Ising network of six spins with a uniform cavity mode

With Pauli matrices X, Y, Z, and no cut-off on the quanta, whose energy is the unit,
H = h + a†a + gV(a + a†), g = 0.2,
h = X₁ + X₂ + X₃ + X₄ + X₅ + X₆ + 0.5(Z₁Z₂ + Z₂Z₃ + Z₂Z₅ + Z₃Z₄ + Z₃Z₆ + Z₄Z₅ + Z₄Z₆ + Z₅Z₆),
V = Z₁ + Z₂ + Z₃ + Z₄ + Z₅ + Z₆.
Enclose the lowest energy E.

Bounds are rounded outwards (lower ones down, upper ones up). Gaps come from the printed numbers.

h has the lowest level −6.4683. With |A|² = A†A, dropping |a + gV|² leaves h − 0.04V² ≥ −6.617, where
V² = 6 + 2(Z₁Z₂ + Z₁Z₃ + Z₁Z₄ + Z₁Z₅ + Z₁Z₆ + Z₂Z₃ + Z₂Z₄ + Z₂Z₅ + Z₂Z₆ + Z₃Z₄ + Z₃Z₅ + Z₃Z₆ + Z₄Z₅ + Z₄Z₆ + Z₅Z₆).
The bound ignores the commutators
C = [h, V] = −2i(Y₁ + Y₂ + Y₃ + Y₄ + Y₅ + Y₆),
D = [V, C] = −4(X₁ + X₂ + X₃ + X₄ + X₅ + X₆),
C†C = 24 + 8(Y₁Y₂ + Y₁Y₃ + Y₁Y₄ + Y₁Y₅ + Y₁Y₆ + Y₂Y₃ + Y₂Y₄ + Y₂Y₅ + Y₂Y₆ + Y₃Y₄ + Y₃Y₅ + Y₃Y₆ + Y₄Y₅ + Y₄Y₆ + Y₅Y₆).

Eigenstates have ⟨[H, Va]⟩ = ⟨(C − V)a − gV²⟩ = 0. Adding cg times this and its adjoint turns the square into |a + g(1 − c)V − gcC|², and leaves h − g²[(1 + c²)V² − c(1 − c)D + c²C†C]. Its lowest level, a lower bound on E for any c, is at least −6.552 at c = 0.1, −6.537 at 0.15, −6.534 at 0.2, −6.543 at 0.25 and −6.565 at 0.3 (near the best of eleven values tried, 10 ms in all). For c = 0.2 the operator is
h − 0.0416V² + 0.0064D − 0.0016C†C = −0.288 + 0.9744(X₁ + X₂ + X₃ + X₄ + X₅ + X₆) − 0.0128(Y₁Y₂ + Y₁Y₃ + Y₁Y₄ + Y₁Y₅ + Y₁Y₆ + Y₂Y₃ + Y₂Y₄ + Y₂Y₅ + Y₂Y₆ + Y₃Y₄ + Y₃Y₅ + Y₃Y₆ + Y₄Y₅ + Y₄Y₆ + Y₅Y₆) + 0.4168(Z₁Z₂ + Z₂Z₃ + Z₂Z₅ + Z₃Z₄ + Z₃Z₆ + Z₄Z₅ + Z₄Z₆ + Z₅Z₆) − 0.0832(Z₁Z₃ + Z₁Z₄ + Z₁Z₅ + Z₁Z₆ + Z₂Z₄ + Z₂Z₆ + Z₃Z₅).

The adiabatic bound works with the coordinate q = (a + a†)/2 instead. The zero-point energy of an oscillator of frequency κ gives a†a ≥ (1 − κ²)q² − (1 − κ)/2, and what is left can be minimized at each q. The lowest level of h + 0.4qV is concave in q, so it lies above its chords, and its slope is at most 2.4 in size. At q = 0, ±0.2, …, ±1.4 it is at least −6.469, −6.476, −6.499, −6.536, −6.589, −6.656, −6.737, −6.834. With κ = 0.7 the worst piece is −6.469 − 0.035q + 0.51q² − 0.15, at q ≈ 0.034, so E ≥ −6.620. A finer and wider grid gives −6.519 at κ = 0.9, and a coherent state at q = 0 gives E ≤ −6.468.

Ritz gives −6.5032 with 1 quantum, −6.50513 with 2 and −6.5052552 with 4. From below, E ≥ x if every 64×64 pivot Fₙ = h + n − x − (n + 1)g²VFₙ₊₁⁻¹V is positive, where a completed square shows Fₙ ≥ n/2 for large n. With that and Ritz at 17 quanta, E is in [−6.5052556, −6.5052555] (60 ms). Relative to the shift from h's level (≈ 0.0370) the gaps are 302% (square), 78% (commutator) and 37% (adiabatic).

uncertified means | h | V² | D | C†C
lowest level at c = 0 | −6.46 | 3.92 | 22.34 | 32.69
at c = 0.2 | −6.46 | 3.77 | 22.22 | 33.64
Ritz state, with ⟨a†a⟩ ≈ 0.012 | −6.44 | 3.68 | 22.05 | 35.19

As g varies, with the lower bounds on the left:
g | square | commutator (c) | adiabatic (κ) | E | coherent state
0.05 | −6.478 | −6.473 (0.2) | −6.472 (0.993) | [−6.471, −6.470] | −6.468
0.1 | −6.505 | −6.485 (0.2) | −6.484 (0.97) | [−6.478, −6.477] | −6.468
0.15 | −6.550 | −6.505 (0.2) | −6.499 (0.94) | [−6.489, −6.488] | −6.468
0.2 | −6.617 | −6.534 (0.2) | −6.519 (0.9) | [−6.506, −6.505] | −6.468
0.3 | −6.829 | −6.627 (0.2) | −6.594 (0.75) | [−6.560, −6.559] | −6.468
0.4 | −7.204 | −6.801 (0.2) | −6.721 (0.5) | [−6.660, −6.659] | −6.468